A moment bootstrap for the spinless t–V model on the square-kagome lattice at n = 1/2

Spinless fermions move on an infinite two-dimensional lattice with sites A, B, C, D, E and F in each cell. Each cell's bonds, with the far end's cell offset in brackets, are of two types:
  α: A–B, A–C, B–D, C–D
  β: A–E, A–F, B–E, C–F, E–C(1,0), E–D(1,0), F–B(0,1), F–D(0,1)
Each site has four bonds.

  H = Σ_bonds [−t T_ij + V q_i q_j],

with T_ij = c†_i c_j + h.c. and q_i = n_i − ½. Here t = 1 and V = 1. There are n = 1/2 fermions per site, or 3 per cell, and e is the ground-state energy per site. Which families of operators raise the lower bound on e most?

Bounds on e are rounded outwards (lower ones down, upper ones up), and a tiny safety margin can shift even round values. Gaps and percentages come from the rounded bounds.

For any operators O_a, the matrix ⟨O_a† O_b⟩ is positive semidefinite. The expectation values (moments) of a ground state averaged over the symmetries of H obey this. So the least energy of all symmetric moments that do, and that have the given density, is a lower bound, which a sum of squares certifies. Sites are named by position, so B10 is site B of cell (1,0). The equations of motion
  [c(A00), H] = −[c(B00) + c(C00) + c(E00) + c(F00)] + [q(B00) + q(C00) + q(E00) + q(F00)] c(A00),
  [c(E00), H] = −[c(A00) + c(B00) + c(C10) + c(D10)] + [q(A00) + q(B00) + q(C10) + q(D10)] c(E00)
suggest which O to try.

Positive density matrices on single bonds, kept throughout, give e ≥ −2.5001. At that optimum the amplitudes g = ⟨c†_i c_j⟩ around site A have Σg² = 4 × 0.500² ≈ 1.000, above Pauli's limit ⟨n⟩(1 − ⟨n⟩) = 0.500 × 0.500 ≈ 0.250. Operators are taken from windows: those of radius 0 to 4, counted in bonds, around the site E00 hold 1, 5, 13, 23 and 41 sites. Taking as O every c_i and c†_i in the largest window gives −1.3876. With windows of radius 0, 1, 2, 3 and 4 this bound is −2.5001, −1.5001, −1.4053, −1.3938 and −1.3876.

Upper bounds come from trial states. Uncorrelated sites, filled at random, have energy 0. A Hartree–Fock state with about equal densities on equivalent sites gives e ≤ −0.9853. Separate strips holding 11/12 of the bonds, in matrix-product states of bond dimension 50, give e ≤ −0.9495. A gap is the distance from a lower bound to −0.9853, relative to the energy 0.9853 gained over the uncorrelated sites.

Each round now tries every remaining family and keeps the best. One-site operators fill the window of radius 3, and the others that of radius 2, which has 20 bonds. Here a pair i, j is a bond; a triple i, j, k is any three connected sites; l is two bonds from i. Adjoints are included. The 6-site ρ is the density matrix of the sites A00 B00 C00 D00 E00 F00. A ground state also has ⟨[H, O]⟩ = 0, which is tried for number-conserving O of low degree whose equation needs no new moments. Trials above a size limit were skipped. Each entry is the rise of the rounded lower bound, in percent of the distance 0.4023 from −1.3876 to the upper bound, and 0 stands for anything under 0.05.
family | new moments at first | round 1 | round 2 | round 3
{n_i, c†_i c_j} | 174 | 84.4 | 0 | 0
c_i c_j | 43 | 73.6 | 0 | 0
q_i c_j | 324 | 93.1 | kept | kept
q_i q_j | 41 | 82.3 | 0 | 0
c†_i c_j c_k | 1287 | 0 | not tried | not tried
q_i q_j c_k | 1425 | 86.6 | not tried | not tried
c_i c_j c_k | 203 | 82.3 | 0 | 0
c†_i c_l | 122 | 0 | 0 | 0
c_i c_l | 72 | 0 | 0 | 0
q_i c_l | 492 | 46.8 | 1.1 | kept
6-site ρ | 201 | 88.7 | 0.6 | 0.2
⟨[H, O]⟩ = 0 | 0 | no equations | 0.1 | 0
Most of what 6-site ρ offered in round 1 is also supplied by q_i c_j. Most of what {n_i, c†_i c_j} offered in round 1 is also supplied by q_i c_j.

In the ladder each row adds to those above it. The last columns are some uncertified means at one optimum. Sums and limits use their unrounded values.
added | moments | largest matrix | seconds for this solve alone | lower bound | gap | T_ij on α | q_i q_j on α | T_ij on β | q_i q_j on β | Σg² | Pauli's limit
bonds only | 6 | 2 | <0.1 | −2.5001 | 154% | 1.000 | −0.250 | 1.000 | −0.250 | 1.000 | 0.250
c_i | 71 | 41 | <0.1 | −1.3876 | 41% | 0.414 | −0.250 | 0.459 | −0.250 | 0.191 | 0.250
q_i c_j | 395 | 81 | 0.3 | −1.0129 | 2.8% | 0.412 | −0.064 | 0.452 | −0.070 | 0.187 | 0.249
q_i c_l | 1075 | 129 | 2 | −1.0085 | 2.4% | 0.410 | −0.058 | 0.454 | −0.068 | 0.187 | 0.249
6-site ρ | 1212 | 129 | 2 | −1.0075 | 2.3% | 0.410 | −0.056 | 0.454 | −0.068 | 0.187 | 0.249

From the bound −1.0075 after round 3, leaving out c_i costs 0.0439; q_i c_j costs 0.0184; q_i c_l costs 0.0029; 6-site ρ costs 0.0010.

The gap 0.0222 of the best bound splits among the terms of H by the difference of their uncertified means:
term | coefficient per site | mean in the bound | in the best trial state | part of the gap
T_ij on α bonds | −2/3 | 0.4104 | 0.4124 | −0.0013
q_i q_j on α bonds | 2/3 | −0.0563 | −0.0405 | 0.0105
T_ij on β bonds | −4/3 | 0.4543 | 0.4565 | −0.0029
q_i q_j on β bonds | 4/3 | −0.0680 | −0.0561 | 0.0159

Result: −1.0075 ≤ e ≤ −0.9853, a gap of 2.3%.